Three protons and four neutrons in the 0f7/2 shell with a delta force: bounds on the lowest I = 25/2, T = 1/2 level

Three protons and four neutrons occupy one j = 7/2 orbit, a finite basis of 16 states, as in the simplest model of ⁴⁷V on a ⁴⁰Ca core. In MeV,
H = −2 n₀ − 1.05 n₁ − 0.48 n₂ − 0.49 n₃ − 0.23 n₄ − 0.47 n₅ − 0.12 n₆ − 0.82 n₇,
where n_J counts the pairs of angular momentum J = 0, …, 7 (isospin 1 for even J, 0 for odd). The pair energies are those of an attractive contact force, scaled and rounded. Bound E, the lowest of the four levels with total spin I = 25/2 and isospin T = 1/2.

Bounds are rounded outwards (lower ones down, upper ones up), and the certificate's collected terms down. Gaps and percentages come from the printed numbers.

⟨H⟩ depends only on the mean n_J ≥ 0, so minimizing it under any conditions that every state obeys bounds E from below. There are 7·6/2 = 21 pairs, so E ≥ 21·(−2) = −42. Written as a sum over pairs, T² fixes Y = n₀ + n₂ + n₄ + n₆ at T(T + 1)/2 + 3·7·5/8 = 27/2. Likewise I² fixes X = 2 n₁ + 6 n₂ + 12 n₃ + 20 n₄ + 30 n₅ + 42 n₆ + 56 n₇ at I(I + 1) + 7·5·j(j + 1) = 675/4 + 2205/4 = 720. These sum rules give −19.73, at n₀ = 89/14, n₆ = 50/7 and n₇ = 15/2.

The square of the rank-k multipole operator (k = 2, …, 7) can't be negative. Recoupled into pairs, it is G_k = 7 + 2 Σ R_k(J) n_J ≥ 0, with R_k(J) = −8(−1)^J{7/2 7/2 J; 7/2 7/2 k} (a 6j symbol). The isovector one (k ≥ 1) is G′_k = 21 + 2 (Σ_(J even) − 3 Σ_(J odd)) R_k(J) n_J ≥ 0. The SO(5) quasi-spin Casimir gives n₀ = [(7 − v)(15 − v)/4 + t(t + 1) − 3/4]/8 at seniority v and reduced isospin t. State counting allows (v, t) = (5, 1/2) and (7, 1/2), with n₀ = 5/8 and 0, so n₀ ≤ 5/8.

Of these 14 inequalities the minimum violates six. Each step imposes the violated one that raises the bound most. Only the closest runners-up are named, and bounds come from the unrounded minima.
1. Imposing n₀ ≤ 5/8 gives E ≥ −11.36, at n₀ = 5/8, n₂ = 107/16, n₆ = 99/16 and n₇ = 15/2. In its place, G₃ (which was −9.9) would give −16.14, G′₁ (which was −22) would give −16.23 and G₅ (which was −7.2) would give −16.49.
2. G′₁ = 21 − (126 n₀ − 354 n₁ + 102 n₂ − 234 n₃ + 46 n₄ − 18 n₅ − 42 n₆ + 294 n₇)/63 is −22.0 there. Imposing G′₁ ≥ 0 gives E ≥ −10.86, at n₀ = 5/8, n₁ ≈ 1.60, n₂ ≈ 4.29, n₆ ≈ 8.59 and n₇ ≈ 5.90. In its place, G₇ (which was −0.52) would give −11.30.
3. G′₂ = 21 + (210 n₀ − 510 n₁ + 98 n₂ − 30 n₃ − 70 n₄ + 330 n₅ − 70 n₆ − 294 n₇)/105 is −3.8 there. Imposing G′₂ ≥ 0 gives E ≥ −10.61, at n₀ = 5/8, n₁ ≈ 1.34, n₂ ≈ 4.29, n₅ ≈ 0.543, n₆ ≈ 8.59 and n₇ ≈ 5.62. In its place, G₃ (which was −3.0) would give −10.61.
4. G₃ = 7 − (462 n₀ + 286 n₁ + 22 n₂ − 186 n₃ − 202 n₄ + 6 n₅ + 238 n₆ − 98 n₇)/231 is −2.80 there. Imposing G₃ ≥ 0 gives E ≥ −10.26, at n₀ = 5/8, n₁ ≈ 1.20, n₂ ≈ 3.05, n₄ ≈ 2.02, n₅ ≈ 0.829, n₆ ≈ 7.80 and n₇ ≈ 5.47.
Now all 14 hold. For a certificate, subtract the conditions with rounded multipliers, collect terms, and give all 21 pairs the lowest coefficient:
H ≥ H − 1.247 (5/8 − n₀) − 0.07041 G′₁ − 0.06006 G′₂ − 0.1265 G₃ − 0.5412 (Y − 27/2) − 0.01149 (X − 720)
≥ 11.1742 − 1.0205 n₀ − 1.0203 n₁ − 1.0202 n₂ − 0.9741 n₃ − 1.0202 n₄ − 1.0203 n₅ − 1.0204 n₆ − 1.0204 n₇
≥ 11.1742 − 21·1.0205 ≥ −10.26.
Leaving out one group at a time, the linear program falls to −11.91 without seniority, to −11.30 without the G′_k and to −10.61 without the odd-rank G_k, and can spare the even-rank G_k.

Trial states in this sector bound E from above. One of greatest G₂, with n_J ≈ 0.47, 0.54, 1.47, 1.02, 3.43, 1.73, 8.13, 4.21, gives E ≤ −8.74. The best I = 25/2, T = 1/2 vector in 10 determinants (20 ms), with n_J ≈ 0.58, 0.49, 1.35, 0.87, 3.51, 1.99, 8.05, 4.15, gives E ≤ −8.87. The best vector's excess of 1.39 MeV over −10.26 comes from the certificate's terms (multiplier times value in the unrounded state), led by 0.07041·7.62 for G′₁ (39%), 0.06006·7.72 for G′₂ (33%), 0.1265·2.28 for G₃ (21%), 1.247·0.0400 for (5/8 − n₀) (4%) and 0.0464·0.869 for n₃ (3%).

For O of the form a†a†a† (T1) or a†a†a (T2), the three-body terms of O†O + OO† ≥ 0 cancel, which leaves 37 matrix conditions on the n_J, of size ≤ 8. Step 4 violates 16, above all T2 at rank 1/2 and isospin 1/2. That one implies −91 n₀ − 100 n₁ + 2 n₂ + 161 n₃ + 116 n₄ − 21 n₅ − 67 n₆ + 45 n₇ ≥ 0, where step 4 has −230, and this cut alone gives −10.03. With all 37, a minimum (uncertified) has n_J ≈ 0.63, 0.62, 2.02, 0.66, 3.08, 1.45, 7.77, 4.77.
conditions | E ≥ | gap | time
sum rules | −19.73 | 578% | <1 ms
linear program | −10.26 | 74% | 2 ms
+ T1 | −9.87 | 53% | 30 ms
+ T2 | −9.43 | 30% | 60 ms
Gaps to the upper bound are shares of the 1.88 MeV spread of the pair energies. So −9.43 ≤ E ≤ −8.87 MeV, with the lower bound from the T2 row, whose own certificate isn't printed.

Adding ⟨H⟩ ≤ −8.87 and extremizing each n_J encloses its mean in the true lowest state.
J | linear program | + T1, T2
0 | 0.00 to 0.63 | 0.24 to 0.63
1 | 0.00 to 1.89 | 0.00 to 0.88
2 | 0.00 to 4.97 | 0.80 to 2.78
3 | 0.00 to 2.87 | 0.27 to 1.63
4 | 0.00 to 7.23 | 2.66 to 5.00
5 | 0.00 to 3.76 | 1.19 to 2.75
6 | 5.72 to 9.87 | 6.92 to 8.43
7 | 3.43 to 5.71 | 3.94 to 4.79
An average state of this isospin has n₇ = 3.125, so the lowest one has at least 1.2 times as many J = 7 pairs.